A one-dimensional cluster A₃BC with contact forces

The real line holds three bosons A of mass 1, one particle B of mass 1 and one particle C of mass 5. H = Σpᵢ²/2mᵢ + Σgᵢⱼδ(xᵢ − xⱼ) over ten pairs (ħ = 1), where g(AA) = 2, g(AB) = −4, g(AC) = −3 and g(BC) = −4. Is A₃BC stable, and where is the bottom E of its spectrum?

Decimal bounds, including those on the margin of stability, are rounded outwards (lower ones down, upper ones up). Percentages come from the printed bounds.

A pair of reduced mass μ has the cusp exp(−κ|x|), with κ = −μg: κ(AA) = −2 × 1/2 = −1, κ(AB) = 4 × 1/2 = 2, κ(AC) = 3 × 5/6 = 5/2 and κ(BC) = 4 × 5/6 = 10/3. So AB is bound at −½ × 2 × 4 = −4, AC is bound at −½ × 5/2 × 3 = −15/4 and BC is bound at −½ × 10/3 × 4 = −20/3.

Hall–Post: the internal kinetic energy is the sum of the pairs' relative ones with weights (mᵢ + mⱼ)/9, and each weight divides that pair's energy. Dropping the AA repulsion leaves E ≥ −3 × 4/(2/9) − 3 × (15/4)/(2/3) − (20/3)/(2/3) = −647/8 = −80.8750.

Barta: E is at least the least Hψ/ψ of any positive ψ. The product ψ of the ten cusps cancels every δ, and decays in each gap at the rate a = Σκ of the pairs spanning it. With vᵢ = −∂ᵢ ln ψ/mᵢ, the ten orderings up to reflection have
ordering | a | v | Hψ/ψ = −Σ½mv² | probability, rounded to sum to 1
AAABC | 5/2, 7, 27/2, 65/6 | −5/2, −9/2, −13/2, 8/3, 13/6 | −149/3 | 0.0333
AAACB | 5/2, 7, 27/2, 28/3 | −5/2, −9/2, −13/2, 5/6, 28/3 | −239/3 | 0.0386
AABAC | 5/2, 7, 25/3, 65/6 | −5/2, −9/2, −4/3, −5/2, 13/6 | −29 | 0.0539
AABCA | 5/2, 7, 25/3, 5/2 | −5/2, −9/2, −4/3, 7/6, 5/2 | −62/3 | 0.2335
AACAB | 5/2, 7, 47/6, 28/3 | −5/2, −9/2, −1/6, −3/2, 28/3 | −58 | 0.0665
AACBA | 5/2, 7, 47/6, 5/2 | −5/2, −9/2, −1/6, 16/3, 5/2 | −92/3 | 0.2485
ABAAC | 5/2, 47/6, 25/3, 65/6 | −5/2, −16/3, −1/2, −5/2, 13/6 | −97/3 | 0.0482
ABACA | 5/2, 47/6, 25/3, 5/2 | −5/2, −16/3, −1/2, 7/6, 5/2 | −24 | 0.2087
ACAAB | 5/2, 25/3, 47/6, 28/3 | −5/2, −7/6, 1/2, −3/2, 28/3 | −154/3 | 0.0559
BAAAC | 28/3, 47/6, 25/3, 65/6 | −28/3, 3/2, −1/2, −5/2, 13/6 | −179/3 | 0.0129
The least value, in AAACB, proves E ≥ −239/3 ≥ −79.6667. The probabilities go as 1/Πa, and averaging with their unrounded values gives E ≤ −32.8030.

The v need not be a gradient. Squaring ∂ᵢ + mᵢvᵢ proves E ≥ −max Σ½mv² whenever the separation speeds of two neighbours, before and after their exchange, add up to at least −2g: −4 for AA, 8 for AB, 6 for AC and 8 for BC. The optimum rounds to this, with v reversed and negated in mirror images.
ordering | v | Σ½mv²
AAABC | −1.67, −3.67, −5.67, −0.15, 2.23 | 36.64685
AAACB | −0.94, −2.94, −4.94, 0.54, 6.16 | 36.6672
AABAC | −3.12, −5.12, −3.01, −0.53, 2.36 | 36.5689
AABCA | −3.38, −5.38, −2.2, 1.31, 4.42 | 36.66285
AACAB | −1.9, −3.9, −0.34, 0.18, 7.33 | 36.57965
AACBA | −2.76, −4.76, −0.33, 4.16, 5.01 | 36.6127
ABAAC | −4.57, −5.26, 0.63, −1.37, 2.12 | 36.64915
ABACA | −4.94, −5.09, −0.27, 1.3, 3.81 | 36.67535
ACAAB | −2.95, −1.06, 1.38, −0.62, 7.53 | 36.6551
BAAAC | −7.12, 1.57, −0.43, −2.43, 1.68 | 36.68055
In AACBA, for instance, AA has 2 × (−2) = −4, AC has 4.43 + 1.57 = 6 with ACABA, CB has 4.49 + 3.51 = 8 with AABCA and BA has 0.85 + 7.15 = 8 with AACAB. Hence E ≥ −36.68055.

For an upper bound, let the rate in a gap depend freely on the two groups that it separates: a = 3.5 for A–A₂BC, 7.9 for B–A₃C, 11.1 for C–A₃B, 7.7 for A₂–ABC, 8.4 for AB–A₂C, 9.4 for AC–A₂B and 12.3 for BC–A₃.
ordering | probability, rounded to sum to 1 | v | Σ½mv² | contacts Σga
AAABC | 0.0459 | −3.5, −4.2, −4.6, 1.2, 2.22 | 38.57 | 7 + 15.4 − 49.2 − 44.4 = −71.2
AAACB | 0.0645 | −3.5, −4.2, −4.6, 0.88, 7.9 | 58.67 | 7 + 15.4 − 36.9 − 31.6 = −46.1
AABAC | 0.0601 | −3.5, −4.2, −1.7, −1.7, 2.22 | 30.16 | 7 − 30.8 − 37.6 − 33.3 = −94.7
AABCA | 0.1905 | −3.5, −4.2, −1.7, 1.18, 3.5 | 26.00 | 7 − 30.8 − 37.6 − 10.5 = −71.9
AACAB | 0.0944 | −3.5, −4.2, −0.14, 0.5, 7.9 | 46.32 | 7 − 23.1 − 25.2 − 31.6 = −72.9
AACBA | 0.2132 | −3.5, −4.2, −0.14, 4.9, 3.5 | 33.12 | 7 − 23.1 − 33.6 − 14 = −63.7
ABAAC | 0.0550 | −3.5, −4.9, −1, −1.7, 2.22 | 32.40 | −14 − 33.6 + 18.8 − 33.3 = −62.1
ABACA | 0.1746 | −3.5, −4.9, −1, 1.18, 3.5 | 28.24 | −14 − 33.6 − 28.2 − 10.5 = −86.3
ACAAB | 0.0774 | −3.5, −1.18, 1, 0.5, 7.9 | 41.44 | −10.5 − 28.2 + 16.8 − 31.6 = −53.5
BAAAC | 0.0244 | −7.9, −0.5, −1, −1.7, 2.22 | 45.60 | −31.6 + 16.8 + 18.8 − 33.3 = −29.3
The unrounded entries give E ≤ −34.6466, and sums of 3, 8 and 24 such functions, with identical particles told apart and then symmetrized, give −35.0874, −35.2250 and −35.2920 (4.2 s).

Against E ≤ −35.2920, relative gaps are 129% for Hall–Post, 126% for Barta and 3.8% for the unrounded v, whose bound is −36.6379 (30 ms). Dropping the AA repulsion lowers that to −47.069. Uncertified, the optimum's multipliers (and the trial state) give probability 0.186 (0.204) to AACBA, 0.156 (0.177) to AABCA and 0.136 (0.163) to ABACA, the trial state's three likeliest orderings, while ⟨δ⟩ is 1.28 (1.50) for AA, 2.88 (2.75) for AB, 3.04 (3.11) for AC and 4.74 (4.64) for BC.

The same bound on the fragments gives thresholds of at least −29.2927 for A + A₂BC, at least −19.3658 for A₂ + ABC, at least −10.9574 for AC + A₂B, at least −9.7988 for AB + A₂C, at least −9.6882 for C + A₃B, at least −6.9895 for B + A₃C and −20/3 for BC + A₃. So A₃BC is stable, by at least 5.9993, or about 17% of |E|.